Two strictly correlated electrons in a row of two model atoms

On a continuous line, the density ρ is a sum of normalized peaks, with weights 1 for exp(−|x|) and 1 for exp(−2|x − 4|). Pairs at distance d repel with w = 1/d. V is the least mean repulsion of any plan, a joint distribution of the two positions with density ρ.

Bounds on the repulsion are rounded outwards (lower ones down, upper ones up). Gaps come from the printed numbers.

Let N(x) be the mean number to the left of x. For falling, convex w, Seidl's plan is optimal (Colombo, De Pascale and Di Marino): draw t uniformly from (0, 1), and put the electrons where N(x) = t and t + 1. It keeps the count in every interval as steady as whole numbers allow. Here the electrons' territories meet at x = 2.67.

To bound its energy, cut t into K equal slices. Since w is convex, a pair's mean repulsion in a slice is at least w at its mean distance (Jensen), and at most the chord of w there, drawn across all distances that the positions' ranges allow (w at the least, if they are unbounded). For K = 5, with the chords from unrounded positions:
t | ranges of the positions | mean positions | repulsion ≥ | ≤
0 to 0.2 | −∞ to −0.92, 2.67 to 3.58 | −1.92, 3.23 | 0.194 | 0.280
0.2 to 0.4 | −0.92 to −0.22, 3.58 to 3.90 | −0.53, 3.76 | 0.233 | 0.237
0.4 to 0.6 | −0.22 to 0.22, 3.90 to 4.12 | 0.00, 4.01 | 0.249 | 0.252
0.6 to 0.8 | 0.22 to 0.91, 4.12 to 4.47 | 0.53, 4.28 | 0.266 | 0.273
0.8 to 1 | 0.91 to 2.67, 4.47 to ∞ | 1.66, 4.99 | 0.300 | 0.554

Averaging over the slices, with the last upper bound standing for V in gap/V:
K | V ≥ | V ≤ | gap/V | time
1 | 0.243 | no bound | – | <0.01 s
2 | 0.247 | 0.560 | 125% | <0.01 s
5 | 0.2484 | 0.3192 | 28% | 0.02 s
20 | 0.2494 | 0.2571 | 3.1% | 0.04 s
100 | 0.24977 | 0.25052 | 0.30% | 0.2 s
500 | 0.249830 | 0.249925 | 0.038% | 0.8 s

The dual certificate is the Kantorovich potential u, whose slope at x is the leftward force from the other electron when one is at x. With u(−∞) = 0, uncertified and from unrounded positions:
x | ρ | N(x) | the other | u′ | u
−3 | 0.025 | 0.025 | 2.9 | 0.029 | 0.175
−2 | 0.068 | 0.068 | 3.1 | 0.038 | 0.208
−1 | 0.18 | 0.184 | 3.5 | 0.049 | 0.251
0 | 0.50 | 0.500 | 4.0 | 0.062 | 0.306
1 | 0.19 | 0.817 | 4.5 | 0.081 | 0.377
2 | 0.086 | 0.941 | 5.1 | 0.104 | 0.470
3 | 0.16 | 1.043 | −2.5 | −0.034 | 0.526
4 | 1.0 | 1.491 | 0.0 | −0.062 | 0.478
5 | 0.14 | 1.929 | 1.9 | −0.101 | 0.397
6 | 0.020 | 1.990 | 2.6 | −0.085 | 0.298

Moving the peaks, with their shapes fixed (K = 200):
centres | V ≥ | V ≤
0, 2 | 0.44294 | 0.44339
0, 3 | 0.32395 | 0.32433
0, 6 | 0.16809 | 0.16833
0, 8 | 0.12586 | 0.12609